Closing an energy window from both sides: one C=C bond and two C–H σ bonds of the molecule C=COO with its C1–H6 bond stretched to 2.65 Å

The molecule C₂H₄O₂ (SMILES C=COO, with its heavy atoms numbered from the left), with its C1–H6 bond stretched from 1.07 to 2.65 Å. Bond lengths in Å: C1–C2 1.32; C2–H7 1.08. We keep 8 electrons in 8 localized RHF/6-31G orbitals, and freeze the other 24. Filled in the mean field: 1 = σ(C1–C2), 2 = σ(C2–H7), 3 = σ(C1–H6), 4 = π(C1–C2). Empty: 5 = π*(C1–C2), 6 = σ*(C1–H6), 7 = σ*(C2–H7), 8 = σ*(C1–C2).

H = Σ h_pq E_pq + ½ Σ (pq|rs)(E_pq E_rs − δ_qr E_ps), where E_pq = a_p†a_q + b_p†b_q, and a and b annihilate up and down electrons. Our bounds are for this finite model, defined by these rounded integrals, with h_pq = h_qp, (pq|rs) = (qp|rs) = (rs|pq) and all others zero. Repulsion integrals under 15 were replaced by their mean field. All energies are in millihartree.
h11 = −4121, h22 = −3395, h33 = −2301, h44 = −3153, h55 = −2911, h66 = −2408, h77 = −2466, h88 = −2794, h12 = −129, h13 = −12, h16 = −17, h17 = −50, h18 = 85, h23 = −33, h26 = 35, h27 = −383, h28 = 89, h36 = −621, h37 = −35, h38 = −118, h45 = 101, h67 = −49, h68 = −82, h78 = 65
(11|11) = 761, (11|22) = 417, (11|33) = 306, (11|44) = 524, (11|55) = 516, (11|66) = 365, (11|77) = 417, (11|88) = 683, (22|22) = 697, (22|33) = 206, (22|44) = 372, (22|55) = 411, (22|66) = 222, (22|77) = 646, (22|88) = 429, (33|33) = 398, (33|44) = 280, (33|55) = 275, (33|66) = 419, (33|77) = 203, (33|88) = 306, (44|44) = 464, (44|55) = 466, (44|66) = 323, (44|77) = 362, (44|88) = 506, (55|55) = 494, (55|66) = 321, (55|77) = 400, (55|88) = 521, (66|66) = 470, (66|77) = 218, (66|88) = 369, (77|77) = 651, (77|88) = 427, (88|88) = 666
(12|12) = 16, (13|13) = 18, (14|14) = 68, (15|15) = 26, (16|16) = 23, (17|17) = 18, (18|18) = 143, (24|24) = 19, (25|25) = 28, (27|27) = 159, (28|28) = 21, (36|36) = 180, (45|45) = 140, (48|48) = 29, (57|57) = 19, (58|58) = 41, (68|68) = 23, (78|78) = 21
(11|13) = −16, (11|16) = −21, (11|23) = 18, (11|27) = 106, (11|28) = −28, (11|36) = 146, (11|38) = 33, (22|12) = 22, (22|17) = 25, (22|18) = −86, (22|23) = −16, (22|26) = −35, (22|36) = 56, (22|37) = 17, (22|38) = 17, (22|45) = −118, (22|67) = −17, (22|68) = 15, (33|13) = 16, (33|16) = 19, (33|18) = 44, (33|27) = 17, (33|45) = 57, (44|27) = 76, (44|28) = −16, (44|36) = 118, (44|38) = 17, (55|27) = 92, (55|36) = 118, (55|38) = 18, (55|45) = −17, (55|67) = −16, (66|13) = 17, (66|16) = 19, (66|18) = 69, (66|27) = 25, (66|28) = −18, (66|36) = 19, (66|45) = 78, (77|12) = 15, (77|17) = 19, (77|18) = −90, (77|26) = −30, (77|36) = 54, (77|37) = 20, (77|38) = 18, (77|45) = −112, (88|16) = −16, (88|27) = 110, (88|28) = −20, (88|36) = 147, (88|38) = 26, (88|67) = −18
(12|17) = 16, (13|16) = 19, (13|18) = 17, (13|45) = 15, (14|25) = −19, (14|58) = 48, (15|48) = 27, (16|68) = 18, (17|78) = −17, (18|27) = −39, (18|36) = 41, (18|45) = 107, (24|25) = −22, (24|57) = −16, (25|47) = −16, (25|57) = 20, (26|45) = 16, (27|36) = 16, (27|45) = −39, (28|78) = 17, (36|45) = 44, (38|68) = 15

We want a narrow window on the energy E of the lowest singlet. Is the lower bound or the trial state more at fault? The variational 2-RDM (two-electron reduced density matrix) lower bound, or bootstrap, is a semidefinite program. Its unknowns are the one- and two-body moments (expectation values), and it minimizes ⟨H⟩ under conditions that the true state meets. The moments that it finds, the minimizer, need not be those of any state. They can be taken real, and averaged over spin rotations and the changes of orbitals' signs that leave H unchanged. We start with the sum rules ⟨N⟩ = 8, ⟨E_pq N⟩ = 8⟨E_pq⟩ and ⟨S²⟩ = 0, and with ⟨O†O⟩ ≥ 0 for every O that removes two electrons (the P condition), adds two (Q) or moves one (G). At each step we try further conditions, going on to larger ones, up to a limit, if none gains much. We shortlist them by their results, and from that list keep the cheapest that gains at least two thirds as much as the best. We then try some larger trial states, and take the smallest that would gain more than that condition did. As if full CI were out of reach, we allow at most 1499 coefficients.

For orbital 1, say, α1 = a1†a1, β1 = b1†b1, α1′ = 1 − α1, n1 = E11, m1 = 2 − n1, S1 is its spin, and z1, s1 and d1 project on zero, single and double occupation. A configuration lists the number of electrons in each orbital. The upper bound comes from a cheap configuration-interaction (CI) trial state, here CI in the configurations 22220000, 22020200, 22202000, 12211001, 20220020, 22111100, 02220002, 12120101, 21211010 and 11220011, at −15576.643. Its main configurations, with their weights rounded down, are 22220000 83.8%, 22020200 12.4%, 22202000 2.0%, 20220020 0.55%, 12211001 0.53%, 02220002 0.18%. We start from the minimizer's likeliest configuration, and add others, now and later, in order of their gains in perturbation theory. Numbers are computed in floating point unless they are called proved. Proved bounds are rounded outwards. Unproved energies and gains can be off by 1 in their last digit, as we round them so that they add up. Working uses the printed numbers, an expectation value given without working uses the unrounded moments, and a 0 may be a small number rounded.

Step 1. P, Q and G give −15611.773, which leaves a gap of 35.130. We show a few of the moments, rounded, in units of 10⁻⁴. We mostly pick ones that differ a lot from the trial state's, or that a test below depends on.
moment | meaning | trial state | minimizer
m3 | holes in σ(C1–H6) | 2511 | 3659
n6 | electrons in σ*(C1–H6) | 2511 | 3656
z1 | σ(C1–C2) empty | 19 | 58
S1·S4 | spin correlation of σ(C1–C2) and π(C1–C2) | −25 | −57
S1·S5 | spin correlation of σ(C1–C2) and π*(C1–C2) | 13 | 43
E63² | a pair from σ(C1–H6) to σ*(C1–H6) | −6474 | −7579
E81E54 | electrons from σ(C1–C2) to σ*(C1–C2) and from π(C1–C2) to π*(C1–C2) | −1187 | −1665
Against the trial state, the minimizer changes the terms of H that move no electrons by +56.47. Among the others, it saves most on moving a pair from σ(C1–H6) to σ*(C1–H6) (−19.90), then two electrons from σ(C1–C2) and π(C1–C2) to π*(C1–C2) and σ*(C1–C2) (−12.02), then a pair from π(C1–C2) to π*(C1–C2) (−10.45).
With K = n5 + n6 + n7 + n8 electrons excited, ⟨K(K − 1)⟩/⟨K⟩ would be 1 for double excitations alone. It is 1.00 in the trial state and 1.68 in the minimizer, whose excitations come in larger bunches.

Erdahl's T1 condition is ⟨O†O + OO†⟩ ≥ 0 for any sum O of products of three annihilators. The three-body terms cancel. T2 is like T1, but for products of a creator followed by two annihilators. The negative eigenvalues of the whole T1 matrix, over spin orbitals, add up to −4201 in those units, with most weight on products of the orbitals 257 (7%), 346 (6%), 237 (5%) and 168 (4%). Those of T2 add up to −20582, led by 4†27 (2%), 6†27 (2%), 5†36 (2%) and 3†18 (2%).

To find the numbered tests, we scan thousands of simple inequalities at the minimizer, and pick a few that it breaks, favouring short ones with a large estimated gain.

(1) The spin of π*(C1–C2) can couple to σ(C1–C2) only while that holds one electron, and S1·S5 is −¾ in a singlet and ¼ in a triplet. So S1·S5 ≤ ¼ s1.
⟨¼ s1 − S1·S5⟩ = ¼(68) − 43 = −26, which is impossible. The trial state gives 2.

(2) The spin of σ(C1–C2) can't pair fully with π(C1–C2) and σ*(C1–C2) at once. They have spin j ≤ 1, and its product with a spin ½ is at least −(j + 1)/2. So S1·(S4 + S8) ≥ −s1.
⟨s1 + S1·S4 + S1·S8⟩ = 68 + (−57) + (−47) = −36, which is impossible. The trial state gives 2.

Braces limit O to some orbitals. Three sets in braces give the orbitals for each of O's three factors. Doublet or quartet limits O to that spin. We can ask that a few orbitals have a positive reduced density matrix, with only the electron numbers and spins that the other orbitals can complete. Its higher moments are new unknowns, shared with any other condition on those orbitals.
A condition's cost is its number of Lagrange multipliers: one for an equation or inequality, and r(r + 1)/2 for each spin block with r rows, which makes 6304 for P, Q and G. Its least eigenvalue is that of its matrix at the current minimizer, in the moments' units, with a row for each distinct product of operators. Its gain is the rise in the bound when we add it and solve again. A density matrix has a row for each allowed state. Higher moments are chosen to make the least eigenvalue as large as possible, even where kept conditions share them.
To search for good orbitals for a type of condition, we estimate the gains of many choices, solve with up to three of the most promising, and list the best. Other candidates may just take the orbitals of a numbered test. In all we solve with 11 conditions, and list 7.
condition | cost | least eigenvalue | gain
density matrix of {1,5} | 15 | −13 | 0.236
(1) for every choice of orbitals | 56 | – | 0.437
density matrix of {1,5,8} | 105 | −3.2 | 0.651
(2) for every choice of orbitals | 168 | – | 0.537
T1 on {2,4,5,7} | 220 | −36 | 1.153
T2 on {2,6,7}†{2,7}{4,5} | 378 | −53 | 1.495
quartet T2 on {2,4,7}†{2,5,6,7}{4,5,6,7} | 465 | −54 | 1.486
We keep T1 on {2,4,5,7}, and the gap falls to 33.977.

We can also lower the upper bound. The trial state has 15 coefficients, one for each spin-adapted configuration, and we try some with more.
trial state | coefficients | fall in energy
CISD (up to two electrons moved from 22220000) | 153 | 4.760
CISDT (up to three electrons moved from 22220000) | 569 | 6.018
CI with at most two singly occupied orbitals | 630 | 1.282
CISDTQ (up to four electrons moved from 22220000) | 1195 | 21.141
We move to CISD (up to two electrons moved from 22220000), at −15581.403, and the gap falls to 29.217.

Step 2.
moment | meaning | trial state | minimizer
m3 | holes in σ(C1–H6) | 2688 | 3704
n6 | electrons in σ*(C1–H6) | 2676 | 3705
z1 | σ(C1–C2) empty | 20 | 59
S4·S8 | spin correlation of π(C1–C2) and σ*(C1–C2) | 14 | 36
E63² | a pair from σ(C1–H6) to σ*(C1–H6) | −6594 | −7596
⟨K(K − 1)⟩/⟨K⟩ is 1.70, against 1.00 in the trial state.

The negative eigenvalues of T1 add up to −4023, led by 346 (7%), 257 (7%), 168 (5%) and 237 (4%). Those of T2 add up to −19941, led by 3†18 (2%), 4†27 (2%), 5†36 (2%) and 6†35 (2%).

(3) The spin of π(C1–C2) can couple to σ*(C1–C2) only while that holds one electron. So S4·S8 ≤ ¼ s8.
⟨¼ s8 − S4·S8⟩ = ¼(79) − 36 = −16.25, which is impossible. The trial state gives 3.1. Mixing in 16.25/19.35 ≈ 84% of the trial state would repair it, so alone it can close at most that much of the gap.

(4) W = S1·S4 − 3 S1·S5 vanishes unless σ(C1–C2) has an unpaired electron. If only orbital 4 has one too, W ≥ −¾, and if only 5 has, W ≥ −¾. If both have, W is −½ in the quartet and ½ ± ½√13 in the doublets. So, rounding down, W ≥ −(11/8) s1.
⟨(11/8) s1 + S1·S4 − 3 S1·S5⟩ = (11/8)(69) + (−54) − 3(42) ≈ −85, which is impossible. The trial state gives 21.3. So alone it can close at most 85/106.3 ≈ 80% of the gap.

We solve with 12 conditions, and list 8.
condition | cost | least eigenvalue | gain
(4) alone | 1 | – | 0.222
(3) alone | 1 | – | 0.154
density matrix of {4,8} | 15 | −8.3 | 0.154
density matrix of {1,4,8} | 105 | −2.1 | 0.737
quartet T2 on {4,5,7}†{2,6,7}{4,6,7} | 171 | −37 | 0.609
T1 on {8}{1,4,7}{2,4,5} | 189 | −25 | 0.484
T2 on {2,6,7}†{2,7}{4,5} | 378 | −40 | 0.738
T2 on {1,4,5,8}†{2,6,7}{2,6,7} | 744 | −49 | 1.227
We keep T2 on {1,4,5,8}†{2,6,7}{2,6,7}, and the gap falls to 27.990.

trial state | coefficients | fall in energy
the same CI with 22002200, 12011201 and 20020220 added | 157 | 10.986
the same CI with 22002200, 12011201, 20020220, 02020202, 22011200, 02202002, 21011210 and 20202020 added | 163 | 14.166
CISDT (up to three electrons moved from 22220000) | 569 | 1.258
CISDTQ (up to four electrons moved from 22220000) | 1195 | 16.381
We move to the same CI with 22002200, 12011201 and 20020220 added, at −15592.389, and the gap falls to 17.004.

Step 3.
moment | meaning | trial state | minimizer
n6 | electrons in σ*(C1–H6) | 3302 | 3667
z1 | σ(C1–C2) empty | 19 | 57
m1n8 | holes in σ(C1–C2) times electrons in σ*(C1–C2) | 144 | 289
m3n6 | holes in σ(C1–H6) times electrons in σ*(C1–H6) | 6562 | 7236
E81² | a pair from σ(C1–C2) to σ*(C1–C2) | −738 | −1201
Against the trial state, the minimizer changes the terms of H that move no electrons by +28.58. Among the others, it saves most on moving a pair from σ(C1–C2) to σ*(C1–C2) (−6.62), then two electrons from σ(C1–C2) and π(C1–C2) to π*(C1–C2) and σ*(C1–C2) (−6.27), then a pair from σ(C1–H6) to σ*(C1–H6) (−4.45).
⟨K(K − 1)⟩/⟨K⟩ is 1.51, against 1.13 in the trial state.

The negative eigenvalues of T1 add up to −3075, led by 237 (10%), 346 (7%), 168 (6%) and 257 (5%). Those of T2 add up to −14479, led by 6†27 (3%), 3†18 (2%), 5†36 (2%) and 6†36 (2%).

(5) An odd number of electrons in σ(C1–C2), π*(C1–C2) and σ*(C1–C2) leaves a net spin. With Y = m1 − n5 − n8 + 1 and T = S1 + S5 + S8, Y + 2Tz is odd, so its square is at least 1, and averaging over rotations gives 3Y² + 4T² ≥ 3.
⟨Y²⟩ = ⟨1 + 3 m1 − n5 − n8 + 2 z1 + 2 d5 + 2 d8 − 2 m1n5 − 2 m1n8 + 2 n5n8⟩ = 10000 + 3(187) − 837 − 190 + 2(57) + 2(320) + 2(55) − 2(191) − 2(289) + 2(165) = 9768
⟨T²⟩ = ⟨¾ s1 + ¾ s5 + ¾ s8 + 2 S1·S5 + 2 S1·S8 + 2 S5·S8⟩ = ¾(73) + ¾(197) + ¾(79) + 2(42) + 2(−47) + 2(−57) ≈ 138
⟨3Y² + 4T² − 3⟩ = 3(9768) + 4(138) − 30000 = −144, which is impossible. The trial state gives 23.

(6) W = S1·S8 − S1·S5 vanishes unless σ(C1–C2) has an unpaired electron. If only orbital 8 has one too, W ≥ −¾, and if only 5 has, W ≥ −¼. If both have, W is 0 in the quartet and ±½√3 in the doublets. So, rounding down, W ≥ −⅞ s1.
⟨⅞ s1 + S1·S8 − S1·S5⟩ = ⅞(73) + (−47) − 42 ≈ −25.1, which is impossible. The trial state gives 8.

We solve with 9 conditions, and list 6.
condition | cost | least eigenvalue | gain
(5) for every choice of orbitals | 56 | – | 0.109
density matrix of {1,5,8} | 105 | −3.0 | 0.600
(6) for every choice of orbitals | 336 | – | 0.224
T2 on {2,6,7}†{2,7}{4,5} | 378 | −9.8 | 0.182
T1 on {1,2,3,6,8} | 875 | −43 | 1.419
T1 on {1,8}{1,2,4,6}{1,2,5,6} | 997 | −37 | 1.230
We keep T1 on {1,2,3,6,8}, and the gap falls to 15.585.

trial state | coefficients | fall in energy
the same CI with 02020202, 20202020 and 02202002 added | 160 | 2.241
multireference CISD (up to two electrons moved from 22220000 or 22020200) | 261 | 3.216
multireference CISD (up to two electrons moved from 22220000, 22020200 or 22202000) | 366 | 4.784
CISDTQ (up to four electrons moved from 22220000) | 1195 | 5.395
We move to the same CI with 02020202, 20202020 and 02202002 added, at −15594.630, and the gap falls to 13.344.

Step 4.
moment | meaning | trial state | minimizer
z1 | σ(C1–C2) empty | 26 | 51
m3m4 | holes in σ(C1–H6) times holes in π(C1–C2) | 235 | 633
m4n6 | holes in π(C1–C2) times electrons in σ*(C1–H6) | 240 | 683
E41E85 | electrons from σ(C1–C2) to π(C1–C2) and from π*(C1–C2) to σ*(C1–C2) | −314 | −406
E51E84 | electrons from σ(C1–C2) to π*(C1–C2) and from π(C1–C2) to σ*(C1–C2) | 47 | −163
⟨K(K − 1)⟩/⟨K⟩ is 1.49, against 1.15 in the trial state.

The negative eigenvalues of T1 add up to −2461, led by 237 (13%), 346 (8%), 257 (6%) and 456 (5%). Those of T2 add up to −11397, led by 6†27 (4%), 6†36 (2%), 5†36 (2%) and 6†56 (2%).

(7) This tests the amplitude for moving two electrons from σ(C1–C2) and π*(C1–C2) to π(C1–C2) and σ*(C1–C2) with the T2 operators u = b1†a1a8 and v = b4†a1a5, writing (u,v) for ⟨u†v + vu†⟩.
(u,u) = ⟨α1β1′α8 + α1′β1α8′⟩ = ⟨½ m1 − z1 + ⅔ S1·S8⟩ = ½(173) − 51 + ⅔(−49) ≈ 2.8
(v,v) = ⟨α1β4′α5 + α1′β4α5′⟩ = ⟨½ m1 − ¼ m1m4 − ¼ m1n5 + ¼ m4n5 + ⅓ S1·S4 + ⅓ S1·S5 + ⅓ S4·S5⟩ = ½(173) − ¼(143) − ¼(181) + ¼(1384) + ⅓(−47) + ⅓(37) + ⅓(−85) ≈ 320
(u,v) = ⟨−a8†b4†b1a5⟩ = ⟨−⅓ E41E85 − ⅙ E81E45⟩ = −⅓(−406) − ⅙(394) ≈ 70
For O = 5u − v, (O,O) = 25(2.8) + 320 − 10(70) = −310, which is impossible. The trial state gives 93.

We solve with 7 conditions, and list 4.
condition | cost | least eigenvalue | gain
T2 on {6,7,8}†{2,3}{6,7} | 378 | −32 | 0.162
density matrix of {1,4,5,8} | 945 | −0.67 | 1.055
T1 on {4,5}{1,2,6}{1,6,7,8} | 991 | −30 | 0.958
T1 on {1,8}{1,2,4,6}{1,2,5,6} | 997 | −28 | 0.726
We keep the density matrix of {1,4,5,8}, and the gap falls to 12.289.

trial state | coefficients | fall in energy
the same CI with 22011200, 21011210 and 11020211 added | 165 | 1.165
the same CI with 22011200, 21011210, 11020211, 21020201, 10211021, 22002110, 11202011 and 02002202 added | 172 | 2.023
multireference CISD (up to two electrons moved from 22220000, 22020200 or 22202000) | 366 | 2.543
CISDTQ (up to four electrons moved from 22220000) | 1195 | 3.154
We move to the same CI with 22011200, 21011210 and 11020211 added, at −15595.795, and the gap falls to 11.124.

Step 5.
moment | meaning | trial state | minimizer
m2n7 | holes in σ(C2–H7) times electrons in σ*(C2–H7) | 308 | 402
m3m4 | holes in σ(C1–H6) times holes in π(C1–C2) | 248 | 549
m3n7 | holes in σ(C1–H6) times electrons in σ*(C2–H7) | 96 | 345
m4n6 | holes in π(C1–C2) times electrons in σ*(C1–H6) | 253 | 561
E81E54 | electrons from σ(C1–C2) to σ*(C1–C2) and from π(C1–C2) to π*(C1–C2) | −1423 | −1600
Against the trial state, the minimizer changes the terms of H that move no electrons by +20.38. Among the others, it saves most on moving two electrons from σ(C1–C2) and π(C1–C2) to π*(C1–C2) and σ*(C1–C2) (−4.20), then two electrons from σ(C1–H6) and π(C1–C2) to π*(C1–C2) and σ*(C1–H6) (−3.37), then a pair from σ(C2–H7) to σ*(C2–H7) (−3.04).
⟨K(K − 1)⟩/⟨K⟩ is 1.44, against 1.15 in the trial state.

The negative eigenvalues of T1 add up to −2223, led by 237 (13%), 456 (6%), 346 (6%) and 257 (6%). Those of T2 add up to −10083, led by 6†27 (4%), 6†36 (2%), 6†56 (2%) and 3†36 (2%).

(8) An odd number of electrons in σ(C2–H7), σ(C1–H6) and σ*(C2–H7) leaves a net spin. With Y = m2 + m3 − n7 − 1 and T = S2 + S3 + S7, Y + 2Tz is odd, so 3Y² + 4T² ≥ 3.
⟨Y²⟩ = ⟨1 − m2 − m3 + 3 n7 + 2 z2 + 2 z3 + 2 d7 + 2 m2m3 − 2 m2n7 − 2 m3n7⟩ = 10000 − 252 − 3692 + 3(247) + 2(101) + 2(1823) + 2(94) + 2(197) − 2(402) − 2(345) = 9733
⟨T²⟩ = ⟨¾ s2 + ¾ s3 + ¾ s7 + 2 S2·S3 + 2 S2·S7 + 2 S3·S7⟩ = ¾(49) + ¾(45) + ¾(59) + 2(−2) + 2(−7) + 2(−9) ≈ 79
⟨3Y² + 4T² − 3⟩ = 3(9733) + 4(79) − 30000 = −485, which is impossible. The trial state gives 101. So alone it can close at most 485/586 ≈ 83% of the gap.

We solve with 11 conditions, and list 7.
condition | cost | least eigenvalue | gain
(8) alone | 1 | – | 0.040
(8) for every choice of orbitals | 56 | – | 0.041
quartet T2 on {1,2,4,5,7}†{2,6,7}{4,6,7} | 465 | −11 | 0.292
density matrix of {1,2,3,8} | 945 | −0.73 | 1.175
T1 on {4,5}{1,2,6}{1,6,7,8} | 991 | −22 | 0.567
T2 on {1,2,3,6,7,8}†{2,3}{6,7} | 1476 | −28 | 0.506
T1 on {6,7}{1,2,3,6}{2,5,6,7,8} | 1716 | −40 | 0.710
We keep the density matrix of {1,2,3,8}, and the gap falls to 9.949.

trial state | coefficients | fall in energy
the same CI with 21020201, 10211021 and 22002110 added | 169 | 0.601
the same CI with 21020201, 10211021, 22002110, 11202011, 20002220, 02002202, 12102101 and 21020210 added | 176 | 1.222
multireference CISD (up to two electrons moved from 22220000, 22020200 or 22202000) | 366 | 1.378
CISDTQ (up to four electrons moved from 22220000) | 1195 | 1.989
We move to the same CI with 21020201, 10211021, 22002110, 11202011, 20002220, 02002202, 12102101 and 21020210 added, at −15597.017, and the gap falls to 8.727.

We stop here, at our limit of five steps.

T2′ extends T2 by letting each of its two squares add its own single annihilators, on any of the same orbitals, to O.
These five additions cost 3729. Leaving out each addition in turn would lose 0.390, 0.828, 0.565, 1.257 and 1.175. For comparison, with the last trial state, P, Q and G would leave 5.918 with all of T1 at a cost of 15792, or 1.687 with all of T2′ at a cost of 164856.

For the conditions that we kept, the Lagrange multipliers write H as a constant plus terms with nonnegative expectation values (a sum-of-squares certificate, too long to print). Rounding them and the trial state, checking in exact arithmetic and rounding the result outwards proves −15605.745 ≤ E ≤ −15597.016.
Evaluating the certificate in the trial state shows where the remaining gap is, rounded so as to add up: 0.798 in P, 0.539 in Q, 4.707 in G, 0.456 in T1 on {2,4,5,7}, 0.555 in T2 on {1,4,5,8}†{2,6,7}{2,6,7}, 0.690 in T1 on {1,2,3,6,8}, 0.233 in the density matrix of {1,4,5,8} and 0.749 in the density matrix of {1,2,3,8}. Full CI, which is affordable here, gives −15598.285, so 1.268 of the gap is the trial state's own error.